One- and two-photon Jaynes–Cummings model with a Stark term: third level of a sector

A doublet (σz = ±1, σ₊ = σ₋† = |↑⟩⟨↓|) couples to an untruncated oscillator a. In units of a's quantum,
H = a†a + 2.5σz − 0.5σz a†a + 0.2(a²σ₊ + a†²σ₋) + 0.4(aσ₊ + a†σ₋).
Enclose the third-lowest eigenvalue E among the states that H connects to |1,↓⟩ (one quantum).

Bounds are rounded outwards (lower ones down, upper ones up). Gaps and percentage errors come from the printed numbers.

a²σ₊ annihilates |1,↓⟩, and aσ₊ and a†²σ₋ alternately generate |1,↓⟩, |0,↑⟩, |2,↓⟩, |1,↑⟩, |3,↓⟩, …. In this chain d(n) = ⟨n|H|n⟩ and β(n) = ⟨n−1|H|n⟩², counting sites from 0.
|j+1,↓⟩: d(2j) = (j+1) − 2.5 + 0.5(j+1) = 1.5j − 1, β(2j) = 0.04j(j+1).
|j,↑⟩: d(2j+1) = j + 2.5 − 0.5j = 0.5j + 2.5, β(2j+1) = 0.16(j+1).
Thus d = −1, 2.5, 0.5, 3, 2, 3.5, 3.5, 4, … and β = 0, 0.16, 0.08, 0.32, 0.24, 0.48, 0.48, 0.64, ….

For any weight q > 0, a link can lower the energy by at most qψ(n)² + (β/q)ψ(n−1)², by a completed square. So H ≥ diag R, with R(n) = d(n) − q(n) − β(n+1)/q(n+1) and q(0) = 0. For the tail, q(2j) = 0.32(j+1) and q(2j+1) = 0.32(j+1) give, for n ≥ 1,
R(2j) = 1.5j − 1 − 0.32(j+1) − 0.5 = 1.18j − 1.82,
R(2j+1) = 0.5j + 2.5 − 0.32(j+1) − 0.125(j+1) = 0.055j + 2.055.
Beyond site 8, R(n) ≥ R(9) = 2.275 ≥ x = 1.566, so there the pivots of H − x, eliminated inwards by p(n) = d(n) − x − β(n+1)/p(n+1), are at least q(n). From q(9) = 1.6, rounding down:
p(8): 3.434 − 0.8/1.6 → 2.934
p(7): 2.434 − 0.8/2.934 → 2.161
p(6): 1.934 − 0.64/2.161 → 1.637
p(5): 1.934 − 0.48/1.637 → 1.64
p(4): 0.434 − 0.48/1.64 → 0.141
p(3): 1.434 − 0.24/0.141 → −0.269
p(2): −1.066 + 0.32/0.269 → 0.123
p(1): 0.934 − 0.08/0.123 → 0.283
p(0): −2.566 − 0.16/0.283 → −3.132
With two negative pivots, Sylvester's law of inertia allows at most two levels below x, so E ≥ 1.566.

Cutting the chain after site 8 can only raise each level (Ritz). At x = 1.568, rounding up:
p(8): 3.432 → 3.432
p(7): 2.432 − 0.8/3.432 → 2.199
p(6): 1.932 − 0.64/2.199 → 1.641
p(5): 1.932 − 0.48/1.641 → 1.64
p(4): 0.432 − 0.48/1.64 → 0.14
p(3): 1.432 − 0.24/0.14 → −0.282
p(2): −1.068 + 0.32/0.282 → 0.067
p(1): 0.932 − 0.08/0.067 → −0.262
p(0): −2.568 + 0.16/0.262 → −1.957
Three are negative, so E < 1.568.

Likewise, with more digits and enough sites to converge, for levels 1 to 4:
level | uncoupled | lower | upper
1 | −1 | −1.0459 | −1.0458
2 | 0.5 | 0.3371 | 0.3372
3 | 2 | 1.5671 | 1.5672
4 | 2.5 | 2.5454 | 2.5455
Levels 3 and 4 stay at least 0.978 apart.

Levels 2 to 4 have the mean spacing D ≈ 1.10. Each row is a separate certificate, whose pivots keep more digits than the worked ones.
last site kept | lower (pivots) | upper (chain cut there) | gap/D | time
2 | 0.54 (tail) | 2.59 | 1.9 | 4 ms
3 | 0.54 (tail) | 2.58 | 1.9 | 4 ms
5 | 1.555 | 1.603 | 0.044 | 3 ms
7 | 1.5661 | 1.5679 | 0.0016 | 4 ms
10 | 1.56711351 | 1.56711433 | 7.5e-7 | 5 ms
12 | 1.5671138562 | 1.5671138599 | 3.4e-9 | 4 ms
(tail): set by the least R further out.

The uncertified eigenvector's largest weights are 75.8% on |3,↓⟩, 13.5% on |2,↑⟩ and 6.2% on |1,↑⟩, with ⟨a†a⟩ ≈ 2.75 and ⟨σz⟩ ≈ −0.596. Second-order perturbation theory about site 4 gives 2 − 0.24/1 − 0.48/1.5 ≈ 1.440, which is too low by 12% of D.